Quantum Max Cut on a graph with 7 vertices and 15 edges

On 7 qubits, hᵢⱼ = (1 − SWAPᵢⱼ)/2 projects on a singlet. Bound the top eigenvalue λ of Σ hᵢⱼ over the 15 edges 1–2, 1–6, 2–3, 2–4, 2–5, 2–7, 3–4, 3–5, 3–6, 4–5, 4–6, 4–7, 5–6, 5–7, 6–7.

Bounds are rounded outwards (lower ones down, upper ones up). Percentages come from the printed bounds, and the share of λ that the matching achieves is rounded down.

Any state's score bounds λ from below. A maximum cut, {1,3,5,7} | {2,4,6}, misses 2–4, 3–5, 4–6, 5–7, and scores 11/2 as a product state. Singlets on the matching 2–7, 3–5, 4–6 leave 1/4 on the other edges, and score 3 + 12/4 = 6.

From above, a star of d edges has Σh ≤ (d+1)/2, so the positive parts of 2⟨h⟩ − 1 form a fractional matching. Its dual, yᵢ + yⱼ ≥ 1 with y = 1/2 on every vertex, gives λ ≤ (15 + 3.5)/2 = 9.25.

Squares of Hermitian operators are nonnegative, and expand by h² = h and {hᵢⱼ, hᵢₖ} = (hᵢⱼ + hᵢₖ − hⱼₖ)/2. Images are under the 8 symmetries generated by (3 7), (4 5) and (2 6).
  (3 − 2(h₁₂ + h₁₆))² = 9 − 6(h₁₂ + h₁₆) − 2h₂₆, weight 7
  (7 − 2h₁₂ − 3(h₂₃ + h₂₄ + h₂₅ + h₂₇))² = 49 − 12h₁₂ − 16.5(h₂₃ + h₂₄ + h₂₅ + h₂₇) − 3(h₁₃ + h₁₄ + h₁₅ + h₁₇) − 4.5(h₃₄ + h₃₅ + h₃₇ + h₄₅ + h₄₇ + h₅₇), weight 1, 2 images
  (2 − (h₂₃ + h₃₄ + h₃₅ + h₃₆))² = 4 − 1.5(h₂₃ + h₃₄ + h₃₅ + h₃₆) − 0.5(h₂₄ + h₂₅ + h₂₆ + h₄₅ + h₄₆ + h₅₆), weight 15, 2 images
  (2 − (h₂₄ + h₃₄ + h₄₅ + h₄₆ + h₄₇))² = 4 − (h₂₄ + h₃₄ + h₄₅ + h₄₆ + h₄₇) − 0.5(h₂₃ + h₂₅ + h₂₆ + h₂₇ + h₃₅ + h₃₆ + h₃₇ + h₅₆ + h₅₇ + h₆₇), weight 15, 2 images
The weighted sum is ≥ 0, with constant 7×9 + 2×49 + 2×15×4 + 2×15×4 = 401. Dropping non-edges, each coefficient of −h should reach 54:
  1–2, 1–6: 7×6 + 12 = 54
  2–3, 2–7, 3–6, 6–7: 16.5 + 15×1.5 + 2×15×0.5 = 54
  2–4, 2–5, 4–6, 5–6: 16.5 + 3×15×0.5 + 15×1 = 54
  3–4, 3–5, 4–7, 5–7: 2×4.5 + 15×1.5 + 15×1 + 15×0.5 = 54
  4–5: 2×4.5 + 2×15×0.5 + 2×15×1 = 54
So λ ≤ 401/54 < 7.4260.

Diagonalization certifies 6.99999 ≤ λ ≤ 7.00001. Measured from the lower end, the stars are 32% off and these squares 6.1%. At level k of a hierarchy, a semidefinite program finds the best sum of squares of degree-k polynomials in Paulis or swaps:
  Pauli level 1 (9 moments): λ ≤ 9.0001, 29% off
  swap level 1 (36 moments): λ ≤ 7.1211, 1.7% off
  Pauli level 2 (36 moments): λ ≤ 7.1083, 1.5% off
  swap level 2 (59 moments, 0.2 s): λ ≤ 7.00001, <0.001% off

Uncertified ⟨h⟩ at swap level 1 (in brackets, one of several top eigenstates, symmetrized), for one edge of each symmetry class: 0.74 (0.67) on 1–2, 0.41 (0.64) on 2–3, 0.36 (0.28) on 2–4, 0.61 (0.29) on 3–4, 0.13 (0.86) on 4–5. The relaxation puts 7.835 on the 21 pairs within {1…7}, where a total spin ≥ 1/2 allows (7 − 1)(7 + 3)/8 = 7.5. That constraint alone gives 7.00001, closing over 99% of the gap. Summed before rounding, the relaxation puts 4.098 on 2–3, 2–4, 2–5, 2–7, 3–4, 3–5, 4–5, 4–7, 5–7, whose top eigenvalue is ≈ 4.000. That constraint with its symmetry images gives 7.0917, closing 24% of the gap.

Total spin 7/2 scores 0. For each lower total spin S, the top eigenvalue, and its bound from swap level 1 with ⟨hS²⟩ = S(S+1)⟨h⟩ imposed:
  S = 5/2, irrep [6,1], dimension 7 − 1 = 6: 3.5; bound 3.501
  S = 3/2, irrep [5,2], dimension 21 − 7 = 14: 6; bound 6.001
  S = 1/2, irrep [4,3], dimension 35 − 21 = 14: 7; bound 7.001
Only S = 1/2 has a bound reaching λ.

By the printed squares alone, the matching achieves 6/7.4260 ≥ 80.7% of λ.